Is the CCSD density matrix that of any state? BeF⁺ at 2.7 Å, (8e, 8o)

The bond is stretched from 1.36 to 2.7 Å. H is the Coulomb Hamiltonian of 8 electrons in the 8 natural orbitals of a ¹A₁ CASSCF/cc-pVDZ solution, with 2 inner orbitals (2 a₁) kept full. This finite model is defined by its integrals in double precision, and its lower bounds say nothing about the continuum.

Orbitals (C2v labels; main atomic weights; outer means beyond the valence shells):
1 (a₁): F 2sσ
2 (b₁), 3 (b₂): F 2pπ
4 (a₁): σ; F 2p 54%, Be 2s 44%
5 (a₁): σ*; Be 2s 53%, F 2p 45%
6 (b₁), 7 (b₂): outer F pπ
8 (a₁): outer F sσ

The determinant Φ with occupations |22220000⟩ lies at −113.4868 hartree. E is H's lowest singlet eigenvalue, in millihartree (mEh) from there, and −E will be called the correlation energy. Which positivity conditions do the CCSD moments break, and does that take the CCSD energy below E?

Energy bounds are rounded outwards (lower ones down, upper ones up), and the Hartree–Fock, MP2, CCSD and CCSD(T) energies towards E. The bounds' gaps, and the percentages that follow, come from the printed numbers.

⟨H⟩ is linear in the one- and two-electron density matrices (the moments), so its minimum under conditions that every state obeys is a lower bound, here certified in interval arithmetic. The minimizing moments are called the optimum. With annihilators a, occupations n = a†a and their total N, ⟨B†B⟩ ≥ 0 for any linear combination B of monomials aa (D), a†a† (Q) or a†a (G). For aaa (T1) or a†aa (T2), the three-electron terms cancel in ⟨B†B + BB†⟩ ≥ 0. The moments are spin-invariant, and obey the sum rules ⟨X(N − 8)⟩ = ⟨XS_z⟩ = 0 for X = 1 or a†a.

Full CI (492 ¹A₁ functions) gives a state Ψ with the leading weights |22220000⟩ 0.693, |22202000⟩ 0.289, |21120110⟩ 0.0029, |20220200⟩ 0.0017, |22020020⟩ 0.0017, |11220101⟩ 0.0016. Ψ proves E ≤ −232.763 and is numerically exact, so a lower bound's gap to that is its own slack. MP2, CCSD (iterated from the CISD amplitudes) and CCSD(T) are floating-point values for the same H, on the restricted Hartree–Fock solution that Φ relaxes to. Its HOMO–LUMO gap is 0.29 hartree. In mEh from Φ, it lies at −4.570, MP2 at −207.796, CCSD at −230.641 and CCSD(T) at −232.250.

The CCSD moments are symmetrized matrix elements between its left (Λ) and right states. They obey the sum rules and give its energy, but since the two states differ, squares need not be positive. Like the optima, they are uncertified. In this selection, n with no arrow counts both spins, and S is an orbital's spin.
rounded mean of | Ψ | CCSD | DQG+T1+T2 | DQG
n₁ | 1.993 | 1.993 | 1.993 | 1.990
n₂, n₃ | 1.986 | 1.987 | 1.986 | 1.967
n₄ | 1.409 | 1.404 | 1.409 | 1.431
n₅ | 0.591 | 0.596 | 0.592 | 0.605
n₆, n₇ | 0.013 | 0.012 | 0.013 | 0.015
n₈ | 0.007 | 0.007 | 0.007 | 0.009
a†₅↑a†₅↓a₄↓a₄↑ | −0.455 | −0.456 | −0.454 | −0.434
a†₆↑a†₆↓a₂↓a₂↑ | −0.050 | −0.050 | −0.051 | −0.054
a†₈↑a†₈↓a₁↓a₁↑ | −0.021 | −0.021 | −0.021 | −0.014
S₂·S₆ | −0.005 | −0.004 | −0.005 | −0.005

An eigenvalue is the least value of a condition's mean square over B with coefficients of norm 1. For the CCSD moments:
condition | eigenvalue | its operator B
D | −0.00026 | 0.56 a₅↓a₅↑ − 0.46 a₆↓a₆↑ − 0.46 a₇↓a₇↑ + 0.36 a₄↓a₄↑ − 0.35 a₈↓a₈↑ + …
Q | −0.00019 | 0.70 a†₄↑a†₄↓ + 0.45 a†₅↑a†₅↓ − 0.34 a†₂↑a†₂↓ − 0.34 a†₃↑a†₃↓ − 0.20 a†₁↑a†₁↓ + …
G | −0.0014 | 0.39 a†₄↑a₅↑ + 0.39 a†₄↓a₅↓ + 0.34 a†₂↑a₆↑ + 0.34 a†₂↓a₆↓ − 0.34 a†₃↑a₇↑ + …
T1 | −0.00021 | 0.67 a₇↑a₅↓a₄↑ − 0.45 a₇↑a₅↑a₄↓ − 0.42 a₅↓a₅↑a₃↑ − 0.25 a₄↓a₄↑a₃↑ − 0.21 a₇↓a₅↑a₄↑ + …
T2 | −0.0023 | 0.57 a†₄↓a₅↓a₅↑ − 0.47 n₅↓a₄↑ − 0.45 n₅↑a₄↑ + 0.33 n₄↓a₄↑ − 0.15 n₆↓a₄↑ + …

CCSD violates D, for example on orbitals 2 [F 2pπ], 4 [σ], 5 [σ*] and 6 [outer F pπ]. Take B₁ = a₄↑a₂↑ and B₂ = a₆↑a₅↑.
rounded mean of | Ψ | CCSD
B₁†B₁ = n₂↑n₄↑ | 0.699942 | 0.695756
B₂†B₂ = n₅↑n₆↑ | 0.002080 | −0.000002
B₁†B₂ = a†₂↑a†₄↑a₆↑a₅↑ | −0.006880 | −0.003731
The last column's −0.000002 for B₂ is already impossible, and the cross term makes it worse. For B = B₁ + 113B₂, ⟨B†B⟩ = 0.695756 − 12769×0.000002 − 226×0.003731 = −0.172988, against 25.704582 in Ψ.

CCSD violates Q, for example on orbitals 4 [σ] and 5 [σ*]. Take B₁ = a†₅↑a†₅↓ and B₂ = a†₄↑a†₄↓.
rounded mean of | Ψ | CCSD
B₁†B₁ = (1−n₅↑)(1−n₅↓) = 1 − n₅↑ − n₅↓ + n₅↑n₅↓ | 0.70309 | 0.70090
B₂†B₂ = (1−n₄↑)(1−n₄↓) = 1 − n₄↑ − n₄↓ + n₄↑n₄↓ | 0.29413 | 0.29684
B₁†B₂ = a₅↓a₅↑a†₄↑a†₄↓ = a†₄↑a†₄↓a₅↓a₅↑ | −0.45468 | −0.45622
In the last column the cross term's size exceeds the Cauchy–Schwarz limit √(0.70090×0.29684) = 0.45613. For B = 9B₁ + 14B₂, ⟨B†B⟩ = 81×0.70090 + 196×0.29684 − 252×0.45622 = −0.01390, against 0.02041 in Ψ.

CCSD violates G, for example on orbitals 2 [F 2pπ], 4 [σ], 5 [σ*] and 6 [outer F pπ]. Take B₁ = a†₅↑a₂↓ and B₂ = a†₄↑a₆↓.
rounded mean of | Ψ | CCSD
B₁†B₁ = n₂↓(1−n₅↑) = n₂↓ − n₂↓n₅↑ | 0.700043 | 0.695828
B₂†B₂ = (1−n₄↑)n₆↓ = n₆↓ − n₄↑n₆↓ | 0.002326 | 0.000206
B₁†B₂ = a†₂↓a₅↑a†₄↑a₆↓ = a†₂↓a†₄↑a₆↓a₅↑ | −0.015687 | −0.012875
In the last column the cross term's size exceeds the Cauchy–Schwarz limit √(0.695828×0.000206) = 0.011972. For B = B₁ + 44B₂, ⟨B†B⟩ = 0.695828 + 1936×0.000206 − 88×0.012875 = −0.038356, against 3.822723 in Ψ.

CCSD violates T1, for example on orbitals 2 [F 2pπ], 4 [σ], 5 [σ*] and 6 [outer F pπ]. Take B₁ = a₄↓a₄↑a₂↑, B₂ = a₅↓a₅↑a₂↑, B₃ = a₆↑a₅↓a₄↑ and B₄ = a₆↑a₅↑a₄↓ (braces are anticommutators).
rounded mean of | Ψ | CCSD
{B₁†, B₁} = n₂↑n₄↑n₄↓ + (1−n₂↑)(1−n₄↑)(1−n₄↓) = 1 − n₂↑ − n₄↑ − n₄↓ + n₂↑n₄↑ + n₂↑n₄↓ + n₄↑n₄↓ | 0.70113 | 0.69505
{B₂†, B₂} = n₂↑n₅↑n₅↓ + (1−n₂↑)(1−n₅↑)(1−n₅↓) | 0.29637 | 0.30297
{B₃†, B₃} = n₄↑n₅↓n₆↑ + (1−n₄↑)(1−n₅↓)(1−n₆↑) | 0.00117 | 0.00084
{B₄†, B₄} = n₄↓n₅↑n₆↑ + (1−n₄↓)(1−n₅↑)(1−n₆↑) | 0.00068 | 0.00043
{B₁†, B₂} = [n₂↑ + (1−n₂↑)]a†₄↑a†₄↓a₅↓a₅↑ = a†₄↑a†₄↓a₅↓a₅↑ | −0.45468 | −0.45622
{B₁†, B₃} = −[n₄↑ + (1−n₄↑)]a†₂↑a†₄↓a₆↑a₅↓ = −a†₂↑a†₄↓a₆↑a₅↓ | 0.01569 | 0.01288
{B₁†, B₄} = [n₄↓ + (1−n₄↓)]a†₂↑a†₄↑a₆↑a₅↑ = a†₂↑a†₄↑a₆↑a₅↑ | −0.00688 | −0.00373
{B₂†, B₃} = −[n₅↓ + (1−n₅↓)]a†₂↑a†₅↑a₆↑a₄↑ = −a†₂↑a†₅↑a₆↑a₄↑ | −0.01109 | −0.00994
{B₂†, B₄} = [n₅↑ + (1−n₅↑)]a†₂↑a†₅↓a₆↑a₄↓ = a†₂↑a†₅↓a₆↑a₄↓ | 0.00505 | 0.00332
{B₃†, B₄} = [n₆↑ + (1−n₆↑)]a†₄↑a†₅↓a₅↑a₄↓ = a†₄↑a†₅↓a₅↑a₄↓ | −0.00053 | −0.00022
For B = 3B₁ + 5B₂ + 9B₃ − 6B₄, the last column gives ⟨B†B + BB†⟩ = 9×0.69505 + 25×0.30297 + 81×0.00084 + 36×0.00043 − 30×0.45622 + 54×0.01288 + 36×0.00373 − 90×0.00994 − 60×0.00332 + 108×0.00022 = −0.01362, against 0.04935 in Ψ.

CCSD violates T2, for example on orbitals 2 [F 2pπ], 4 [σ] and 5 [σ*]. Take B₁ = a†₄↓a₅↓a₅↑, B₂ = n₂↑a₄↑, B₃ = n₅↑a₄↑ and B₄ = n₅↓a₄↑, with {B₁†, B₂} = 0.
rounded mean of | Ψ | CCSD
{B₁†, B₁} = (1−n₄↓)n₅↑n₅↓ + n₄↓(1−n₅↑)(1−n₅↓) = n₄↓ − n₄↓n₅↑ − n₄↓n₅↓ + n₅↑n₅↓ | 0.99716 | 0.99772
{B₂†, B₂} = n₂↑n₄↑ + n₂↑(1−n₄↑) | 0.99323 | 0.99362
{B₃†, B₃} = n₄↑n₅↑ + (1−n₄↑)n₅↑ | 0.29561 | 0.29806
{B₄†, B₄} = n₄↑n₅↓ + (1−n₄↑)n₅↓ | 0.29561 | 0.29806
{B₁†, B₃} = a†₅↑a₅↑a₄↑a†₅↑a†₅↓a₄↓ = −a†₅↑a†₅↓a₄↓a₄↑ | 0.45468 | 0.45622
{B₁†, B₄} = a†₅↓a₅↓a₄↑a†₅↑a†₅↓a₄↓ = −a†₅↑a†₅↓a₄↓a₄↑ | 0.45468 | 0.45622
{B₂†, B₃} = n₂↑n₄↑n₅↑ + n₂↑(1−n₄↑)n₅↑ = n₂↑n₅↑ | 0.29333 | 0.29789
{B₂†, B₄} = n₂↑n₄↑n₅↓ + n₂↑(1−n₄↑)n₅↓ = n₂↑n₅↓ | 0.29318 | 0.29780
{B₃†, B₄} = n₄↑n₅↑n₅↓ + (1−n₄↑)n₅↑n₅↓ = n₅↑n₅↓ | 0.29432 | 0.29702
For B = 9B₁ + 6B₂ − 10B₃ − 10B₄, the last column gives ⟨B†B + BB†⟩ = 81×0.99772 + 36×0.99362 + 100×0.29806 + 100×0.29806 − 180×0.45622 − 180×0.45622 − 120×0.29789 − 120×0.29780 + 200×0.29702 = −0.12036, against 0.44624 in Ψ.

The lower bounds L are:
conditions | L | gap over −E | seconds
DQ | −1010.477 | 334% | 0.1
DQG | −243.241 | 4.5% | 0.3
DQG+T1 | −237.369 | 2.0% | 0.5
DQG+T1+T2 | −232.994 | 0.099% | 3.1
Each comes with an identity ⟨H⟩ − L = a sum of squares, which holds for any moments that obey the sum rules. Split by condition, the certificates found give, in mEh:
certificate | moments | D | Q | G | T1 | T2 | rounding | ⟨H⟩ − L
DQ | Ψ | 367.220 | 410.493 | – | – | – | 0.001 | 777.714
DQ | CCSD | 367.339 | 412.496 | – | – | – | 0.001 | 779.836
DQG | Ψ | 3.115 | 1.340 | 6.023 | – | – | 0.000 | 10.478
DQG | CCSD | 3.164 | 1.263 | 8.174 | – | – | −0.001 | 12.600
DQG+T1 | Ψ | 0.596 | 1.011 | 1.072 | 1.925 | – | 0.002 | 4.606
DQG+T1 | CCSD | 0.520 | 0.971 | 3.478 | 1.759 | – | 0.000 | 6.728
DQG+T1+T2 | Ψ | 0.000 | 0.009 | 0.062 | 0.019 | 0.140 | 0.001 | 0.231
DQG+T1+T2 | CCSD | 0.000 | 0.023 | 0.757 | 0.025 | 1.548 | 0.000 | 2.353

CCSD is at least 2.122 mEh above E (about 0.91% of −E), although no state has its moments. CCSD(T) is at least 0.513 mEh above E (about 0.22% of −E). MP2 is at least 24.967 mEh above E (about 11% of −E).